Combining N-representability conditions on a budget: 7 electrons in 6 orbitals of the radical CC[SiH]N with its N–H11 and N–H12 bonds stretched to 1.65 Å

The radical C₂H₈NSi (SMILES CC[SiH]N, with its heavy atoms numbered from the left), with its N–H11 and N–H12 bonds stretched from 1.01 to 1.65 Å. We keep 7 electrons in 6 localized ROHF/6-31G orbitals of the doublet, and freeze the other 34. Filled in the mean field: 1 = sp(N), 2 = σ(N–H12), 3 = σ(N–H11). Half filled: 4 = sp(Si). Empty: 5 = σ*(N–H12), 6 = σ*(N–H11).

H = Σ h_pq E_pq + ½ Σ (pq|rs)(E_pq E_rs − δ_qr E_ps), where E_pq = a_p†a_q + b_p†b_q, and a and b annihilate up and down electrons. Our bounds are for this finite model, defined by these rounded integrals, with h_pq = h_qp, (pq|rs) = (qp|rs) = (rs|pq) and all others zero. Repulsion integrals under 8 were replaced by their mean field. All energies are in millihartree.
h11 = −3251, h22 = −2761, h33 = −2756, h44 = −1661, h55 = −2447, h66 = −2450, h12 = −97, h13 = −97, h14 = −270, h15 = −56, h16 = −57, h23 = −89, h24 = 10, h25 = −565, h26 = −16, h34 = 8, h35 = −15, h36 = −567, h45 = −20, h46 = −2, h56 = 26
(11|11) = 720, (11|22) = 445, (11|33) = 444, (11|44) = 257, (11|55) = 446, (11|66) = 447, (22|22) = 502, (22|33) = 361, (22|44) = 222, (22|55) = 515, (22|66) = 356, (33|33) = 502, (33|44) = 220, (33|55) = 355, (33|66) = 516, (44|44) = 381, (44|55) = 212, (44|66) = 211, (55|55) = 567, (55|66) = 355, (66|66) = 569
(12|12) = 37, (13|13) = 36, (14|14) = 35, (15|15) = 34, (16|16) = 34, (23|23) = 16, (25|25) = 175, (26|26) = 13, (35|35) = 13, (36|36) = 176, (56|56) = 16
(11|14) = 105, (11|15) = 11, (11|16) = 11, (11|23) = 15, (11|25) = 160, (11|36) = 161, (11|56) = −29, (22|12) = 30, (22|14) = 49, (22|15) = 22, (22|23) = 13, (22|24) = −13, (22|25) = 32, (22|35) = 16, (22|36) = 109, (22|45) = 9, (33|13) = 29, (33|14) = 49, (33|16) = 23, (33|23) = 13, (33|25) = 109, (33|26) = 16, (33|34) = −9, (33|36) = 30, (44|14) = −31, (44|25) = 39, (44|36) = 41, (44|56) = −8, (55|12) = 29, (55|14) = 52, (55|15) = 23, (55|24) = −15, (55|26) = −9, (55|35) = 18, (55|36) = 116, (55|45) = 12, (66|13) = 28, (66|14) = 53, (66|16) = 24, (66|23) = 8, (66|25) = 117, (66|26) = 17, (66|34) = −10, (66|35) = −9
(12|15) = 33, (13|16) = 33, (14|25) = 27, (14|36) = 27, (15|16) = −8, (23|25) = 17, (23|26) = 11, (23|35) = 11, (23|36) = 17, (23|56) = 9, (25|35) = −10, (25|36) = 62, (25|45) = −9, (25|56) = −15, (26|35) = 9, (26|36) = −9, (26|56) = 12, (35|56) = 12, (36|56) = −15

What is the best lower bound on the energy E of the lowest doublet that we can find, if the conditions that we add to P, Q and G may cost 800 in all? The variational 2-RDM (two-electron reduced density matrix) lower bound, or bootstrap, is a semidefinite program. Its unknowns are the one- and two-body moments (expectation values), and it minimizes ⟨H⟩ under conditions that the true state meets. The moments that it finds, the minimizer, need not be those of any state. They can be taken real, and averaged over spin rotations. For an open shell, averaging over rotations makes the program smaller but the bound weaker. We start with the sum rules ⟨N⟩ = 7, ⟨E_pq N⟩ = 7⟨E_pq⟩ and ⟨S²⟩ = ¾, and with ⟨O†O⟩ ≥ 0 for every O that removes two electrons (the P condition), adds two (Q) or moves one (G).

For orbital 1, say, α1 = a1†a1, β1 = b1†b1, α1′ = 1 − α1, n1 = E11, m1 = 2 − n1, q1 = n1 − 1, S1 is its spin, and z1, s1 and d1 project on zero, single and double occupation. A configuration lists the number of electrons in each orbital. The upper bound comes from a trial state, here the lowest doublet eigenvector, at −11386.160. Its main configurations, with their weights rounded down, are 222100 87.5%, 220102 5.1%, 202120 5.1%, 211111 0.60%, 200122 0.36%, 122110 0.07%. Numbers are computed in floating point unless they are called proved. Proved bounds are rounded outwards. Unproved energies and gains can be off by 1 in their last digit, as we round them so that they add up. Working uses the printed numbers, an expectation value given without working uses the unrounded moments, and a 0 may be a small number rounded.

P, Q and G give −11392.581, which leaves a gap of 6.421. We show a few of the moments, rounded, in units of 10⁻⁴. We mostly pick ones that differ a lot from the trial state's, or that a test below depends on.
moment | meaning | trial state | minimizer
z1 | sp(N) empty | 12 | 45
m3q4 | holes in σ(N–H11) times excess electrons in sp(Si) | 8 | 89
q4n6 | excess electrons in sp(Si) times electrons in σ*(N–H11) | 3 | 81
S1·S4 | spin correlation of sp(N) and sp(Si) | −5 | −71
S2·S4 | spin correlation of σ(N–H12) and sp(Si) | −1 | −112
E23E65 | electrons from σ(N–H11) to σ(N–H12) and from σ*(N–H12) to σ*(N–H11) | −684 | −1051
E62E53 | electrons from σ(N–H12) to σ*(N–H11) and from σ(N–H11) to σ*(N–H12) | −356 | −757
Against the trial state, the minimizer changes the terms of H that move no electrons by +11.80. Among the others, it saves most on moving two electrons from σ(N–H12) and σ(N–H11) to σ*(N–H12) and σ*(N–H11) (−4.79), then two electrons from sp(N) and σ(N–H12) to sp(Si) and σ*(N–H12) (−1.78), then an electron from sp(N) to sp(Si) (−1.75).

Erdahl's T1 condition is ⟨O†O + OO†⟩ ≥ 0 for any sum O of products of three annihilators. The three-body terms cancel. T2 is like T1, but for products of a creator followed by two annihilators. The negative eigenvalues of the whole T1 matrix, over spin orbitals, add up to −2461 in those units, with most weight on products of the orbitals 356 (13%), 256 (13%), 245 (12%) and 235 (8%). Those of T2 add up to −11341, led by 3†35 (4%), 2†25 (4%), 2†26 (4%) and 3†36 (4%).

To find the numbered tests, we scan thousands of simple inequalities at the minimizer, and pick a few that it breaks, favouring short ones with a large estimated gain.

(1) The spin of sp(Si) can couple to sp(N) only while that holds one electron, and S1·S4 is −¾ in a singlet and ¼ in a triplet. So S1·S4 ≥ −¾ s1.
⟨¾ s1 + S1·S4⟩ = ¾(60) + (−71) = −26, which is impossible. The trial state gives 28.2.

(2) X = α4 + β4 − α3′ takes integer values, so X(X − 1) ≥ 0.
⟨½X(X − 1)⟩ = ⟨α3′ − α3′α4 − α3′β4 + α4β4⟩ = 653 − 344 − 353 + 6 = −38, which is impossible. The trial state gives 14.8.

(3) This tests the amplitude for moving two electrons from σ(N–H11) and σ*(N–H12) to σ(N–H12) and σ*(N–H11) with the T2 operators u = b2†a2a5, v = b3†a3a5 and w = b3†a2a6, writing (u,v) for ⟨u†v + vu†⟩.
(u,u) = ⟨α2β2′α5 + α2′β2α5′⟩ = ⟨α2′ − α2′β2′ − α2′α5 + β2′α5⟩ = 653 − 613 − 648 + 624 = 16
(v,v) = ⟨α3β3′α5 + α3′β3α5′⟩ = ⟨α3′ − α3′β3′ − α3′α5 + β3′α5⟩ = 653 − 622 − 124 + 144 = 51
(w,w) = ⟨α2β3′α6 + α2′β3α6′⟩ = ⟨α2′ − α2′β3′ − α2′α6 + β3′α6⟩ = 653 − 142 − 118 + 623 = 1016
(u,v) = ⟨−a2†b3†b2a3⟩ = −15
(u,w) = ⟨−a6†b2†b3a5⟩ = 229
(v,w) = ⟨a2†a6†a5a3⟩ = −297
For O = 2u − 2v − w, (O,O) = 4(16) + 4(51) + 1016 − 8(−15) − 4(229) + 4(−297) = −700, which is impossible. The trial state gives 272.

(4) An orbital that is empty or doubly occupied acts as a spin ½ (Anderson's pseudospin), which adding a pair flips. W = ¼[(n4 − 1)(n6 − 1) − (E46² + E64²)] is a product of the pseudospins of sp(Si) and σ*(N–H11). It is ¼ or −¾ if neither is singly occupied, and otherwise 0. So W ≤ ¼(1 − s4).
⟨¼(1 − s4) − W⟩ = ⟨¼ + ¼ q4 − ¼ s4 − ¼ q4n6 + ½ E64²⟩ = 2500 + ¼(−64) − ¼(9924) − ¼(81) + ½(−6) = −20.25, which is impossible. The trial state gives 9.7.

Braces limit O to some orbitals. Three sets in braces give the orbitals for each of O's three factors. Doublet or quartet limits O to that spin. We can ask that a few orbitals have a positive reduced density matrix, with only the electron numbers and spins that the other orbitals can complete. Its higher moments are new unknowns, shared with any other condition on those orbitals.
A condition's cost is its number of Lagrange multipliers: one for an equation or inequality, and r(r + 1)/2 for each spin block with r rows, which makes 2034 for P, Q and G. Its least eigenvalue is that of its matrix at the current minimizer, in the moments' units, with a row for each distinct product of operators. Its gain is the rise in the bound when we add it and solve again. A density matrix has a row for each allowed state. Higher moments are chosen to make the least eigenvalue as large as possible, even where kept conditions share them.
These are the candidates, each tried on its own. Some come from the tests. The others are of types drawn at random, with any orbitals picked from many choices for a large estimated gain, at this minimizer or at the one with another candidate added.
condition | cost | least eigenvalue | gain
(a) (3) with any coefficients | 6 | −79 | 0.439
(b) density matrix of {1,4} | 15 | −5.1 | 0.209
(c) quartet T2 on {2,5,6} | 45 | −73 | 0.332
(d) T1 on {2,3,5,6} | 220 | −102 | 1.759
(e) T1 on {4,5}{2,3,5}{4,5,6} | 259 | −108 | 0.745
(f) T1 on {3,5,6}{3,5,6}{2,3,4,5} | 379 | −119 | 1.712
(g) T1 on {2,3}{1,5,6}{1,3,5,6} | 423 | −97 | 1.826
(h) quartet T2 on {1,2,3,4,5}†{2,5,6}{3,5,6} | 465 | −113 | 1.638

Do the gains add? We try some pairs.
conditions | cost | sum of their gains | gain together
(a) and (b) | 21 | 0.648 | 0.777
(a) and (d) | 226 | 2.198 | 1.765
(a) and (e) | 265 | 1.184 | 0.969
(a) and (f) | 385 | 2.151 | 1.743
(a) and (g) | 429 | 2.265 | 1.826
(b) and (d) | 235 | 1.968 | 1.966
(b) and (h) | 480 | 1.847 | 1.851
(c) and (g) | 468 | 2.158 | 1.986
(d) and (f) | 599 | 3.471 | 1.869
(e) and (f) | 638 | 2.457 | 1.806
(e) and (g) | 682 | 2.571 | 1.986
(e) and (h) | 724 | 2.383 | 1.951
Of these pairs, (d) and (f) overlap most, by 1.602. (a) and (b) help each other most, by 0.129.

These are all the combinations that fit the budget and leave no room for another candidate.
conditions | cost | sum of their gains | gain together
(a), (b), (c), (d) and (e) | 545 | 3.484 | 2.152
(a), (b), (c), (d) and (f) | 665 | 4.451 | 2.119
(a), (b), (c), (d) and (g) | 709 | 4.565 | 2.223
(a), (b), (c), (d) and (h) | 751 | 4.377 | 2.420
(a), (b), (c), (e) and (f) | 704 | 3.437 | 2.146
(a), (b), (c), (e) and (g) | 748 | 3.551 | 2.277
(a), (b), (c), (e) and (h) | 790 | 3.363 | 2.194
We keep (a), (b), (c), (d) and (h). Adding up the separate gains would have chosen (a), (b), (c), (d) and (g), and lost 0.197.

The gap is now 4.001. What is still wrong with the minimizer?
moment | meaning | trial state | minimizer
d5 | σ*(N–H12) doubly occupied | 580 | 605
S2·S4 | spin correlation of σ(N–H12) and sp(Si) | −1 | −115
S4·S5 | spin correlation of sp(Si) and σ*(N–H12) | 3 | 101
E42n5 | an electron from σ(N–H12) to sp(Si), times electrons in σ*(N–H12) | 119 | 249
E52E63 | electrons from σ(N–H12) to σ*(N–H12) and from σ(N–H11) to σ*(N–H11) | −1144 | −1430
Against the trial state, the minimizer changes the terms of H that move no electrons by +7.10. Among the others, it saves most on moving two electrons from σ(N–H12) and σ(N–H11) to σ*(N–H12) and σ*(N–H11) (−3.45), then two electrons from sp(N) and σ(N–H12) to sp(Si) and σ*(N–H12) (−1.63), then two electrons from sp(N) and σ(N–H11) to sp(Si) and σ*(N–H11) (−1.61).

The negative eigenvalues of T1 add up to −975, led by 245 (23%), 346 (12%), 236 (7%) and 445 (6%). Those of T2 add up to −4768, led by 5†45 (6%), 4†25 (5%), 2†24 (4%) and 4†36 (3%).

(5) This tests the spins and occupations of σ(N–H12), σ(N–H11) and sp(Si) with the T2 operators u = b2†a2a4, v = b3†a3a4 and w = b5†a2a5.
(u,u) = ⟨α2β2′α4 + α2′β2α4′⟩ = ⟨α2′ − α2′β2′ − α2′α4 + β2′α4⟩ = 635 − 567 − 355 + 279 = −8, which is already impossible
(v,v) = ⟨α3β3′α4 + α3′β3α4′⟩ = ⟨α3′ − α3′β3′ − α3′α4 + β3′α4⟩ = 631 − 570 − 335 + 310 = 36
(w,w) = ⟨α2α5β5′ + α2′α5′β5⟩ = ⟨α5 − α2′α5 + α2′β5 − α5β5⟩ = 686 − 620 + 596 − 605 = 57
(u,v) = ⟨−a2†b3†b2a3⟩ = −36
(u,w) = ⟨−a4†b5†b2a5⟩ = −21
(v,w) = 0
For O = 3u + 2v + w, (O,O) = 9(−8) + 4(36) + 57 + 12(−36) + 6(−21) + 4(0) = −429, which is impossible. The trial state gives 324.

(6) The spin of sp(Si) can couple to σ*(N–H12) only while that holds one electron. So S4·S5 ≤ ¼ s5.
⟨¼ s5 − S4·S5⟩ = ¼(161) − 101 ≈ −61, which is impossible. The trial state gives 22.4.

T2′ extends T2 by letting each of its two squares add its own single annihilators, on any of the same orbitals, to O.
Leaving out each addition in turn would lose 0.000, 0.152, 0.044, 0.496 and 0.397. So (3) with any coefficients could now be dropped. For comparison, P, Q and G would leave 2.733 with all of T1 at a cost of 2695, or 0.422 with all of T2′ at a cost of 30201.

For the member of the multiplet with Sz = S, which S₊ annihilates, instead of the average over rotations, P, Q and G alone would cost 5772 and leave an energy gap of 4.722.

For the conditions that we kept, the Lagrange multipliers write H as a constant plus terms with nonnegative expectation values (a sum-of-squares certificate, too long to print). Rounding them and the trial state, checking in exact arithmetic and rounding the result outwards proves −11390.161 ≤ E ≤ −11386.159.
Evaluating the certificate in the trial state shows where the remaining gap is, rounded so as to add up: 0.192 in P, 0.716 in Q, 2.506 in G, 0.242 in the density matrix of {1,4}, 0.030 in quartet T2 on {2,5,6}, 0.146 in T1 on {2,3,5,6} and 0.169 in quartet T2 on {1,2,3,4,5}†{2,5,6}{3,5,6}. The other condition has under 0.001.